How much charge puts LiH³⁺'s 1sσ level at −50/9?

An electron in ℝ³ has H = −½Δ − λ(3/r_A + 1/r_B) in atomic units, with A and B fixed 0.6 apart. 1sσ is the lowest level with axial angular momentum 0. We enclose the coupling λ at which its energy is −50/9.

Bounds are rounded outwards (lower ones down, upper ones up), and the denominator ⟨P·WP⟩ is rounded down. Gaps come from the printed bounds.

Put ξ = (r_A+r_B)/0.6, η = (r_B−r_A)/0.6 and ψ = e^(−ξ)P(ξ,η). Times 2r_Ar_B, the equation becomes LP = λWP, with W = 2.4ξ + 1.2η ≥ 1.2 and
LP = −(ξ²−1)(P_ξξ − 2P_ξ) − 2ξ(P_ξ − P) − (1−η²)(P_ηη − P) + 2ηP_η.
L is symmetric for the weight e^(−2ξ), under which ξ and η are independent, with ⟨ξ⟩ = 3/2, ⟨ξ²⟩ = 5/2, ⟨ξ³⟩ = 19/4, ⟨ξ⁴⟩ = 21/2, ⟨η²⟩ = 1/3, ⟨η⁴⟩ = 1/5, ⟨η⁶⟩ = 1/7, ⟨η⁸⟩ = 1/9 and ⟨η¹⁰⟩ = 1/11.

λ is the lowest eigenvalue of this problem, and Temple's bound needs a floor ρ under the second. The values of 1/λ are the eigenvalues of the attraction relative to −½Δ + 50/9. For one charge Z they are (3/10)Z times 1 (once), 1/2, 1/3, …, from hydrogen's levels at m = 0. By Weyl's inequality, the sum's second is at most A's second plus B's first. So 1/λ₂ ≤ (9/10)(1/2) + (3/10)(1), and ρ = 4/3 will do. Adding the two top ones already gives λ ≥ 5/6.

L acts as
L(1) = 1 + 2ξ − η²,
L(η) = 3η + 2ξη − η³,
L(η²) = −2 + 7η² + 2ξη² − η⁴,
L(ξ) = −2 − ξ + 4ξ² − ξη²,
L(η³) = −6η + 13η³ + 2ξη³ − η⁵,
so P = 22 + ξ + 14η + 7η² + 2η³ has LP = 6 + 43ξ + 30η + 4ξ² + 28ξη + 27η² + 13ξη² + 12η³ + 4ξη³ − 7η⁴ − 2η⁵ and WP = 52.8ξ + 26.4η + 2.4ξ² + 34.8ξη + 16.8η² + 16.8ξη² + 8.4η³ + 4.8ξη³ + 2.4η⁴.
Then ⟨P·LP⟩/⟨P·WP⟩ ≈ 2900.765/3065.857, the mean, is between 0.94615 and 0.94616, so λ ≤ 0.94616. The residual f = LP − 0.95WP is
6 − 7.16ξ + 4.92η + 1.72ξ² − 5.06ξη + 11.04η² − 2.96ξη² + 4.02η³ − 0.56ξη³ − 9.28η⁴ − 2η⁵.
Averaged over η, f² is about 76.616 − 152.44ξ + 103.77ξ² − 28.025ξ³ + 2.9584ξ⁴, and its exact coefficients give ⟨f²⟩ ≤ 5.34. The variance is at most ⟨f²/W⟩/⟨P·WP⟩, and W ≥ 1.2 puts that under 5.34/(1.2×3065.857) ≤ 0.00146. Temple's bound, mean − variance/(ρ − mean), is λ ≥ 0.94615 − 0.00146/(4/3 − 0.94616) ≥ 0.9423.

Goerisch's device recovers what W ≥ 1.2 wastes: for any polynomial w, ⟨f²/W⟩ ≤ 2⟨fw⟩ − ⟨Ww²⟩ + ⟨(f−Ww)²⟩/1.2. From 4.45 at w = 0, the best w of degrees (0,1) in ξ and η gives 2.96 (λ ≥ 0.94365), (1,2) gives 2.01 (λ ≥ 0.94445), (1,4) gives 1.76 (λ ≥ 0.94466), (2,6) gives 1.15 (λ ≥ 0.94518) and (4,8) gives 1.01 (λ ≥ 0.94529).

At w = 0, dropping any term but the 22 from 22 + ξ + 14η + 7η² + 2η³ leaves [0.64, 1.01] without 14η, [0.817, 0.956] without 7η², [0.935, 0.947] without ξ and [0.932, 0.948] without 2η³.

Lehmann's method maximizes Temple's bound over all P of given degrees in ξ and η, still with ρ = 4/3. The small w has the same degrees as P, and the large w, which the gap refers to, one more in ξ and two more in η. Each row raises whichever degree turns out to help more.
degrees | λ ≥ (small w) | λ ≥ (large w) | λ ≤ | gap/λ | time
(0,0) | 0.590 | 0.844 | 1.019 | 19% | 2 ms
(0,1) | 0.849 | 0.911 | 0.957 | 4.9% | 3 ms
(0,2) | 0.9307 | 0.9405 | 0.9471 | 0.70% | 4 ms
(0,3) | 0.9377 | 0.9434 | 0.9467 | 0.35% | 6 ms
(1,3) | 0.94495 | 0.94552 | 0.94592 | 0.042% | 20 ms
(2,3) | 0.94550 | 0.94572 | 0.94589 | 0.018% | 30 ms
(2,4) | 0.945783 | 0.945838 | 0.945877 | 0.0041% | 50 ms
(3,4) | 0.9458539 | 0.9458655 | 0.9458742 | 0.00092% | 90 ms
(4,4) | 0.9458654 | 0.9458702 | 0.9458740 | 0.00040% | 0.1 s

By scaling, charges 3 and 1 at the distance 0.6λ have the energy (−50/9)/λ². By the virial theorem, distance times energy falls as they part, so LiH³⁺ at 0.6 has 1sσ below (−50/9)/0.945874 ≤ −5.873.